Ground state of 25 particles with the logarithmic repulsion −ln r on an open cylinder

25 identical classical particles lie on the cylinder ρ = 1, 0 ≤ z ≤ 8 (ρ is the distance from the z axis). Each of the 300 pairs adds v = −ln r, with r the straight-line distance. Enclose the lowest energy E₀ over all configurations.

Bounds are rounded outwards (lower ones down, upper ones up). Gaps come from the printed bounds.

The tangent in r² at r = 5.95 gives v ≥ −1.2834 − 0.014124r² (rounded outwards). All points lie in a ball of squared radius 17, so Σ_pairs r² ≤ 10625, and E₀ ≥ −536. A regular 25-gon at ρ = 1 has the distances 0.251, 0.497, 0.736, 0.964, 1.176, 1.369, 1.541, 1.689, 1.81, 1.902, 1.965, 1.996. Unrounded, they give v = 1.38, 0.698, 0.306, 0.0372, −0.162, −0.314, −0.432, −0.524, −0.593, −0.643, −0.675, −0.691, so E₀ ≤ −40.

The best of 600 numerical descents (point group Cs), with its particles grouped by place on the meridian, and with distances and energies from the unrounded positions:
particles | ρ | z | azimuths φ (°) | nearest r | Σv within
9 | 1 | 0 | 0 40 79 119 160 200 241 281 320 | 0.68 to 0.69 | −9.886
1 | 1 | 2.271 | 180 | 1.759 | 0
2 | 1 | 2.669 | 62 298 | 1.759 | −0.569
1 | 1 | 4.349 | 180 | 1.947 | 0
1 | 1 | 4.55 | 0 | 1.883 | 0
2 | 1 | 5.737 | 94 266 | 1.883 | −0.691
9 | 1 | 8 | 0 40 80 120 160 200 240 280 320 | 0.68 to 0.69 | −9.887
Pairs between rows add −363.211. The total, verified and rounded up, gives E₀ ≤ −384.24.

Let K(x, x′) = Σ_m K_m(s, s′) cos m(φ − φ′), s being the place on the meridian. If each K_m is a positive semidefinite form in a few functions of s, then Σ_ij K, with i = j included, is a sum of squares. Subtracting it and sharing the one-body terms among the pairs gives E₀ ≥ 300 min [v − 2K(x, x′) + W(x) + W(x′)] with W = −K(x, x)/24. With functions adapted to the trial configuration above, a semidefinite program picks K at sampled positions, and the minimum is then bounded rigorously on small cells that cover all positions. Its dual, the relaxed optimum, is a pair distribution that no configuration need have. The table gives its (uncertified) particle count and mean z in zones cut midway between the rows above. Gaps are relative to 25a|v′(a)| = 25.0, with a = 0.684 the median nearest distance.
functions for m = 0, 1, … | relaxed optimum | lower bound | gap | seconds
6 4 | 10.53 at 0.19, 0.2 at 1.54, 1.82 at 3.2, 0.02 at 4.05, 1.69 at 4.8, 0.73 at 6.3, 10.01 at 7.89 | −401.2 | 68% | 4.3
8 6 4 | 9.47 at 0.05, 1.08 at 2.05, 0.97 at 2.73, 1.96 at 4.01, 0.15 at 4.72, 2.01 at 5.78, 9.36 at 7.96 | −391.24 | 28% | 5.1
11 10 8 5 | 9.07 at 0.01, 1.48 at 2.07, 1.44 at 3.02, 1.06 at 3.99, 1.15 at 4.9, 1.72 at 5.82, 9.08 at 7.99 | −386.23 | 8.0% | 5.5
13 12 12 12 9 5 | 8.91 at ≈0, 1.78 at 2.2, 0.98 at 2.83, 1.62 at 3.98, 0.29 at 4.68, 2.5 at 5.66, 8.92 at 8 | −384.69 | 1.8% | 14
13 12 12 12 12 9 3 | 8.87 at ≈0, 1.78 at 2.19, 0.96 at 2.76, 1.75 at 4, 0.2 at 4.62, 2.57 at 5.68, 8.87 at 8 | −384.52 | 1.1% | 14

A harmonic costs nothing on a thin ring where its own sum vanishes. On the trial's first row of 9, the unrounded angles give Σ_ij cos m(φ − φ′) = 0.003, 0.0001, 7×10⁻⁵, 6×10⁻⁷, 3×10⁻⁶, 0.0004 for m = 1 to 6. Of the best kernel's gap of 0.28 (with shares from unrounded values), 9% is the trial's Σ_ij K, led by m = 0 (6%). Passing from sampled positions to whole cells loses 55%, and the rest is pairs above the minimum.

The number n of particles with 1.25 < z < 6.75 is 7 in the trial and 7.26 in the best kernel's relaxed optimum. Once n is fixed, pairs with two, one or no particles there can have separate minima. For n = 7 a new kernel gives 21 × (−1.28698) + 126 × (−1.28402) + 153 × (−1.2788) ≥ −384.47. One more kernel is made for n = 0 to 6 together and one for n = 8 to 25 together (55 s in all), and each n takes the best bound from any kernel, the earlier ones included:
n | E, at least
0 to 4 | −383.71
5 | −384.01
6 | −384.30
7 | −384.47
8 | −384.30
9 | −383.91
10 to 25 | −383.53
Bounds above −384.24 rule out all but n = 6 to 8 for a ground state. In all, −384.47 ≤ E₀ ≤ −384.24, a gap of 0.92% against the tangent's 607%.